Li₃He¹⁰⁺ as a kite: a lower bound from the local energy of a combination of Slater functions

An electron moves around these fixed nuclei, with positions (x, y, z) in bohr:
  1: charge 2 at (1.78, 0, 0)
  2: charge 3 at (−0.74, 0, 0)
  3: charge 3 at (0.1, 0.84, 0)
  4: charge 3 at (0.1, −0.84, 0)
E is the ground-state energy. In atomic units, without the constant repulsion between the nuclei, H = −∇²/2 + V, where V is the sum over the nuclei of −(charge)/(distance from the nucleus). Write Δ for ∇².
A variational calculation with many Gaussians gives E ≈ −10.99 (computed). The task is to prove a lower bound without a basis set.

Terms that are alike share a coefficient, and are written as sums:
  Σ is over all the nuclei
  Σ_A is over nucleus 1
  Σ_B is over nucleus 2
  Σ_C is over nuclei 3 and 4
  Σ_K is over the pairs (2, 3) and (2, 4), 1.2 apart
  Σ_L is over the pair (3, 4), 1.7 apart
  Σ_M is over the pairs (1, 3) and (1, 4), 1.9 apart
  Σ_N is over the pair (1, 2), 2.5 apart
  Σ_T is over the triple (2, 3, 4)
  Σ_U is over the triple (1, 3, 4)
Inside a sum, a, b and d are the electron's distances from the first, second and third nucleus. So |∇a| = 1 and Δa = 2/a, and c = ∇a·∇b is the cosine of the angle between the directions to the two nuclei. Also r² = x² + y² + z².

For a positive function P, which may have cusps but no kink across a surface, the local energy of φ = P is
  W = Hφ/φ = V − ΔP/(2P).
For any state ψ, integration by parts gives ⟨ψ|H − W|ψ⟩ = ∫|∇ψ − ψ∇φ/φ|²/2 ≥ 0, so E ≥ inf W (Barta's inequality). If P is a linear combination of fixed functions, W ≥ a given bound is one linear constraint on the coefficients for each point, so the best bound comes from linear programs, and needs no integrals. Only a few constraints are active. Adding a multiple of f to P changes W at the rate ((V − W)f − Δf/2)/P. The sum of these rates, weighted by the active constraints' Lagrange multipliers, is the rate at which the best bound starts to change, so it gives the coefficient's sign. The exception is an f that outgrows P far away, as a negative coefficient would then make P negative. Limits are for ε → 0⁺. Where W diverges, the constraint is that its leading coefficient is not negative, and the rates are those of that coefficient. The rates use the printed coefficients. Multipliers and optimized values are only computed. The multipliers add up to 1, apart from those where W diverges, and negligible ones are left out. “Proved” means that P > 0 and W ≥ the bound were verified for all configurations by interval arithmetic on boxes, with 1/r as a coordinate far away, and with each pole bounded through its coefficient. Proved bounds are rounded down, and the gaps and their percentages come from the bounds and E as printed.

Far away, W tends to −k²/2 if P falls off as exp(−kr), so the bound can only approach E if k ≤ √(−2E) ≈ 4.69. Start with equal orbitals on all the nuclei, P = Σ(exp(−4.1a)). At a nucleus, W has a pole with coefficient 4.1/P minus the charge. For one nucleus of each kind:
  nucleus 1: P ≈ 1.001, coefficient 2.096
  nucleus 2: P ≈ 1.015, coefficient 1.039
  nucleus 3: P ≈ 1.009, coefficient 1.063
No pole is negative, and E ≥ −15.6 is proved, which leaves a gap of 4.6 to the computed E. W is lowest at (−0.01, 0, 0), 0.73 from nucleus 2, which is constraint (1).

Each new term comes from a scan of simple ones, with exponents and constants sized from the variational calculation. Every candidate in turn is added, with all the coefficients roughly optimized, and is set aside if that fails or makes them very large. One of the rest is picked by how close its bound comes to the computed E, with a penalty for a long formula. The other candidates shown are sampled afterwards, favouring those that gain, but leaving out any that beat it or nearly tie. Pairs of the candidates shown are tried too, though some may be skipped. A pair is kept only if it looks clearly better than those tried that include the term picked and have no tiny coefficient. The search also tries dropping a term that it added earlier. These tries are reported only when they are adopted.

Round 1. About 120 candidates are tried for a term βf, including these:
  f = Σ_N((a − b) exp(−4.1a)), Δf = Σ_N((2/a − 8.2(a − b)/a − 2/b + 8.2(c − 1) + 16.81(a − b)) exp(−4.1a)).
  f = Σ_N((b² − a²) exp(−6b)), Δf = Σ_N((12a²/b − 36b − 36a² + 24ac + 36b²) exp(−6b)).
  f = Σ_K((a + b) exp(−2.05a − 2.05b)), Δf = Σ_K((2/a − 4.1(a + b)/a + 2/b − 4.1(a + b)/b − 8.2(1 + c) + 8.405(1 + c)(a + b)) exp(−2.05a − 2.05b)). It outgrows P far away, so β ≥ 0.
  f = Σ_T(exp(−1.4a − 1.4b − 1.4d)).
  f = Σ_L(exp(−2.05a − 2.05b)), Δf = Σ_L((−4.1/a − 4.1/b + 8.405(1 + c)) exp(−2.05a − 2.05b)).
  f = Σ_M(b² exp(−4.1a)), Δf = Σ_M((6 − 8.2b²/a + 16.81b² − 16.4bc) exp(−4.1a)). It outgrows P far away, so β ≥ 0.
With all the coefficients optimized again:
  f | rate at (1) | best β | bound
  Σ_N((a − b) exp(−4.1a)) | 0.034 | no gain (meaning under about 1% of what is left to gain)
  Σ_N((b² − a²) exp(−6b)) | 5.3 | 0.055 | −15.3
  Σ_K((a + b) exp(−2.05a − 2.05b)) | 6.0 | 2.4 | −12.5
  Σ_T(exp(−1.4a − 1.4b − 1.4d)) | 2.4 | 18 | −12.6
  Σ_L(exp(−2.05a − 2.05b)) | 2.2 | 9.8 | −13.6
  Σ_M(b² exp(−4.1a)) | −0.048 | no gain
Keep Σ_K((a + b) exp(−2.05a − 2.05b)), so that P = Σ(exp(−4.1a)) + β Σ_K((a + b) exp(−2.05a − 2.05b)).
With β = 2.4, E ≥ −12.49 is proved, which leaves a gap of 1.5.
At the optimum, the active constraints are:
  (1) (0.91, 0, 0), 0.87 from nucleus 1: multiplier 0.81
  (2) (−0.59, 0, 0), 0.15 from nucleus 2: multiplier 0.19

Round 2. About 120 candidates are tried for a term γf, including these:
  f = Σ_N(exp(−2.05a − 4.1b)), Δf = Σ_N((−4.1/a − 8.2/b + 4.2025(5 + 4c)) exp(−2.05a − 4.1b)).
  f = z² exp(−4.1√(0.5 + r²))/(0.5 + r²), Δf = (2/(0.5 + r²) − 28.7z²/((0.5 + r²)√(0.5 + r²)) − 14z²/(0.5 + r²)² + 16.81r²z²/(0.5 + r²)² + 20.5r²z²/((0.5 + r²)²√(0.5 + r²)) + 8r²z²/(0.5 + r²)³) exp(−4.1√(0.5 + r²)).
  f = Σ_K(exp(−3a − 3b)), Δf = Σ_K((−6/a − 6/b + 18 + 18c) exp(−3a − 3b)).
  f = Σ_L(exp(−2.05a − 2.05b)/(a + b)), Δf = Σ_L((−4.1/(a(a + b)) − 4.1/(b(a + b)) + 8.405(1 + c)/(a + b) − 2/(a(a + b)²) − 2/(b(a + b)²) + 8.2(1 + c)/(a + b)² + 4(1 + c)/(a + b)³) exp(−2.05a − 2.05b)).
  f = z² exp(−4.1√(0.2 + r²))/(0.2 + r²), Δf = (2/(0.2 + r²) − 28.7z²/((0.2 + r²)√(0.2 + r²)) − 14z²/(0.2 + r²)² + 16.81r²z²/(0.2 + r²)² + 20.5r²z²/((0.2 + r²)²√(0.2 + r²)) + 8r²z²/(0.2 + r²)³) exp(−4.1√(0.2 + r²)).
  f = Σ_K(exp(−4.1a − 2.05b)), Δf = Σ_K((−8.2/a − 4.1/b + 4.2025(5 + 4c)) exp(−4.1a − 2.05b)).
  f = Σ_B(a² exp(−4.1a)), Δf = Σ_B((6 − 24.6a + 16.81a²) exp(−4.1a)). It outgrows P far away, so γ ≥ 0.
With all the coefficients optimized again:
  f | rates at (1), (2) | weighted sum | best γ | bound
  Σ_N(exp(−2.05a − 4.1b)) | 0.013, 0.049 | 0.020 | 23 | −12.16
  z² exp(−4.1√(0.5 + r²))/(0.5 + r²) | −0.076, −0.026 | −0.067 | −2.0 | −12.35
  Σ_K(exp(−3a − 3b)) | −0.037, 0.26 | 0.019 | no gain
  Σ_L(exp(−2.05a − 2.05b)/(a + b)) | 0.056, −0.075 | 0.031 | 2.9 | −12.43
  z² exp(−4.1√(0.2 + r²))/(0.2 + r²) | −0.17, −0.085 | −0.15 | −0.38 | −12.42
  Σ_K(exp(−4.1a − 2.05b)) | −0.021, 1.1 | 0.19 | 2.0 | −12.34
  Σ_B(a² exp(−4.1a)) | 0.042, −0.87 | −0.13 | no gain
Keep Σ_N(exp(−2.05a − 4.1b)), so that P = Σ(exp(−4.1a)) + β Σ_K((a + b) exp(−2.05a − 2.05b)) + γ Σ_N(exp(−2.05a − 4.1b)).
With γ = 22 and β = 3, E ≥ −12.19 is proved, which leaves a gap of 1.2.
At the optimum, the active constraints are:
  (1) (−0.02, 0.58, 0), 0.29 from nucleus 3: multiplier 0.68
  (2) (0.97, 0.27, 0), 0.85 from nucleus 1: multiplier 0.32

Round 3. So far k = 4.1. Try other values in P = Σ(exp(−ka)) + β Σ_K((a + b) exp(−0.5ka − 0.5kb)) + γ Σ_N(exp(−0.5ka − kb)), optimizing the coefficients for each:
  k = 3.3: −12.65
  k = 3.7: −12.41
  k = 4: −12.19
  k = 4.1: −12.16
  k = 4.4: −12.69
  k = 4.6: −13.21
So k stays at 4.1.

Round 4. About 120 candidates are tried for a term δf, including these:
  f = Σ_A(exp(−6a)), Δf = Σ_A((36 − 12/a) exp(−6a)).
  f = Σ_M(exp(−4.1a − 2.05b)), Δf = Σ_M((−8.2/a − 4.1/b + 4.2025(5 + 4c)) exp(−4.1a − 2.05b)).
  f = Σ_B(a² exp(−4.1a)). It outgrows P far away, so δ ≥ 0.
  f = Σ_K(exp(−4.1a − 2.05b)).
  f = Σ_L(exp(−2.05a − 2.05b)).
  f = Σ_L(b² exp(−4.1a) + a² exp(−4.1b)), Δf = Σ_L((6 − 8.2b²/a + 16.81b² − 16.4bc) exp(−4.1a) + (6 − 8.2a²/b + 16.81a² − 16.4ac) exp(−4.1b)). It outgrows P far away, so δ ≥ 0.
  f = Σ_M((b² − a²) exp(−6b)), Δf = Σ_M((12a²/b − 36b − 36a² + 24ac + 36b²) exp(−6b)).
With all the coefficients optimized again:
  f | rates at (1), (2) | weighted sum | best δ | bound
  Σ_A(exp(−6a)) | −0.00033, −0.50 | −0.16 | −0.52 | −12.12
  Σ_M(exp(−4.1a − 2.05b)) | −0.0028, 0.31 | 0.097 | 0.81 | −12.12
  Σ_B(a² exp(−4.1a)) | −0.091, 0.020 | −0.055 | no gain
  Σ_K(exp(−4.1a − 2.05b)) | 0.045, −0.014 | 0.026 | 1.7 | −12.13
  Σ_L(exp(−2.05a − 2.05b)) | 0.14, 0.13 | 0.14 | 3.8 | −11.86
  Σ_L(b² exp(−4.1a) + a² exp(−4.1b)) | −4.7, −0.87 | −3.5 | no gain
  Σ_M((b² − a²) exp(−6b)) | 1.8, 0.41 | 1.4 | 0.055 | −12.12
Keep Σ_L(exp(−2.05a − 2.05b)), so that P = Σ(exp(−4.1a)) + β Σ_K((a + b) exp(−2.05a − 2.05b)) + γ Σ_N(exp(−2.05a − 4.1b)) + δ Σ_L(exp(−2.05a − 2.05b)).
With δ = 4, γ = 50 and β = 2, E ≥ −11.88 is proved, which leaves a gap of 0.89.
At the optimum, the active constraints are:
  (1) (1.09, 0.59, 0), 0.91 from nucleus 1: multiplier 0.47
  (2) (−0.74, 0.27, 0), 0.27 from nucleus 2: multiplier 0.45
  (3) (−0.16, 0.62, 0), 0.34 from nucleus 3: multiplier 0.08

Round 5. About 120 candidates are tried for a term ηf, including these:
  f = Σ_M(a² exp(−4.1b)), Δf = Σ_M((6 − 8.2a²/b + 16.81a² − 16.4ac) exp(−4.1b)). It outgrows P far away, so η ≥ 0.
  f = Σ_N(exp(−0.82a − 3.28b)), Δf = Σ_N((−1.64/a − 6.56/b + 0.6724(17 + 8c)) exp(−0.82a − 3.28b)).
  f = Σ_K(exp(−4.1a)/(0.5 + b)), Δf = Σ_K((−8.2/(a(0.5 + b)) + 16.81/(0.5 + b) − 2/(b(0.5 + b)²) + 8.2c/(0.5 + b)² + 2/(0.5 + b)³) exp(−4.1a)).
  f = Σ_M(b² exp(−4.1a)). It outgrows P far away, so η ≥ 0.
With all the coefficients optimized again:
  f | rates at (1), (2), (3) | weighted sum | best η | bound
  Σ_M(a² exp(−4.1b)) | −2.2, −1.2, 2.4 | −1.4 | no gain
  Σ_N(exp(−0.82a − 3.28b)) | 0.020, 0.090, −0.068 | 0.044 | 2.5 | −11.82
  Σ_K(exp(−4.1a)/(0.5 + b)) | −0.026, 0.97, −0.20 | 0.41 | 0.55 | −11.76
  Σ_M(b² exp(−4.1a)) | −4.5, −0.0011, −0.0079 | −2.1 | no gain
Keep Σ_K(exp(−4.1a)/(0.5 + b)), so that P = Σ(exp(−4.1a)) + β Σ_K((a + b) exp(−2.05a − 2.05b)) + γ Σ_N(exp(−2.05a − 4.1b)) + δ Σ_L(exp(−2.05a − 2.05b)) + η Σ_K(exp(−4.1a)/(0.5 + b)).
With η = 0.6, δ = 7, γ = 20 and β = 2.5, E ≥ −11.78 is proved, which leaves a gap of 0.79.
At the optimum, the active constraints are:
  (1) (−0.14, 0.72, 0), 0.27 from nucleus 3: multiplier 0.57
  (2) (−0.51, 0.3, 0), 0.38 from nucleus 2: multiplier 0.35
  (3) (1.12, 0.58, 0), 0.88 from nucleus 1: multiplier 0.08

Round 6. About 120 candidates are tried for a term ζf, including these:
  f = Σ_U(exp(−1.4a − 1.4b − 1.4d)).
  f = Σ_L(b exp(−4.1a) + a exp(−4.1b)), Δf = Σ_L((2/b − 8.2b/a + 16.81b − 8.2c) exp(−4.1a) + (2/a − 8.2a/b + 16.81a − 8.2c) exp(−4.1b)).
  f = Σ_L(ab exp(−2.05a − 2.05b)), Δf = Σ_L((2a/b + 2b/a − 4.1a(2 + c) − 4.1b(2 + c) + 2c + 8.405ab(1 + c)) exp(−2.05a − 2.05b)). It outgrows P far away, so on its own it needs ζ ≥ 0.
  f = Σ_C(a² exp(−15a)), Δf = Σ_C((6 − 90a + 225a²) exp(−15a)).
  f = z² exp(−6√(0.5 + r²)), Δf = (2 + 36r²z²/(0.5 + r²) + 6r²z²/((0.5 + r²)√(0.5 + r²)) − 42z²/√(0.5 + r²)) exp(−6√(0.5 + r²)).
  f = exp(−6√(0.5 + r²)), Δf = (36r²/(0.5 + r²) + 6r²/((0.5 + r²)√(0.5 + r²)) − 18/√(0.5 + r²)) exp(−6√(0.5 + r²)).
  f = Σ_K(exp(−2.05a − 2.05b)/(a + b)), Δf = Σ_K((−4.1/(a(a + b)) − 4.1/(b(a + b)) + 8.405(1 + c)/(a + b) − 2/(a(a + b)²) − 2/(b(a + b)²) + 8.2(1 + c)/(a + b)² + 4(1 + c)/(a + b)³) exp(−2.05a − 2.05b)).
With all the coefficients optimized again:
  f | rates at (1), (2), (3) | weighted sum | best ζ | bound
  Σ_U(exp(−1.4a − 1.4b − 1.4d)) | −0.017, −0.0099, 0.34 | 0.014 | no gain
  Σ_L(b exp(−4.1a) + a exp(−4.1b)) | 0.10, −0.42, −0.18 | −0.10 | no gain
  Σ_L(ab exp(−2.05a − 2.05b)) | −0.079, −0.014, 0.25 | −0.030 | no gain
  Σ_C(a² exp(−15a)) | 0.012, −0.00022, −0.00012 | 0.0068 | 4.2 | −11.74
  z² exp(−6√(0.5 + r²)) | −0.0027, −0.0042, −0.0020 | −0.0032 | −27 | −11.69
  exp(−6√(0.5 + r²)) | −0.020, −0.0086, −0.011 | −0.015 | −6.3 | −11.67
  Σ_K(exp(−2.05a − 2.05b)/(a + b)) | 0.60, 0.52, −0.038 | 0.52 | 0.24 | −11.70
Some of their pairs, including the one that looked best, as ζf + κg:
  f | g | best ζ, κ | bound
  Σ_U(exp(−1.4a − 1.4b − 1.4d)) | Σ_L(b exp(−4.1a) + a exp(−4.1b)) | 0.57, −0.21 | −11.72
  Σ_L(b exp(−4.1a) + a exp(−4.1b)) | Σ_L(ab exp(−2.05a − 2.05b)) | −0.21, 0.51 | −11.76
  Σ_U(exp(−1.4a − 1.4b − 1.4d)) | Σ_K(exp(−2.05a − 2.05b)/(a + b)) | 1.3, 0.76 | −11.50
  z² exp(−6√(0.5 + r²)) | exp(−6√(0.5 + r²)) | −20, −7.7 | −11.61
Keep Σ_U(exp(−1.4a − 1.4b − 1.4d)) and Σ_K(exp(−2.05a − 2.05b)/(a + b)), so that P = Σ(exp(−4.1a)) + β Σ_K((a + b) exp(−2.05a − 2.05b)) + γ Σ_N(exp(−2.05a − 4.1b)) + δ Σ_L(exp(−2.05a − 2.05b)) + η Σ_K(exp(−4.1a)/(0.5 + b)) + ζ Σ_U(exp(−1.4a − 1.4b − 1.4d)) + κ Σ_K(exp(−2.05a − 2.05b)/(a + b)).
With κ = 0.8, ζ = 2, η = 0.7, δ = 2.5, γ = 8 and β = 2.6, E ≥ −11.51 is proved, which leaves a gap of 0.52.

In all, P = Σ(exp(−4.1a)) + 2.6 Σ_K((a + b) exp(−2.05a − 2.05b)) + 8 Σ_N(exp(−2.05a − 4.1b)) + 2.5 Σ_L(exp(−2.05a − 2.05b)) + 0.7 Σ_K(exp(−4.1a)/(0.5 + b)) + 2 Σ_U(exp(−1.4a − 1.4b − 1.4d)) + 0.8 Σ_K(exp(−2.05a − 2.05b)/(a + b))
gives E ≥ −11.51. The gap is 4.7% of the binding energy, −E.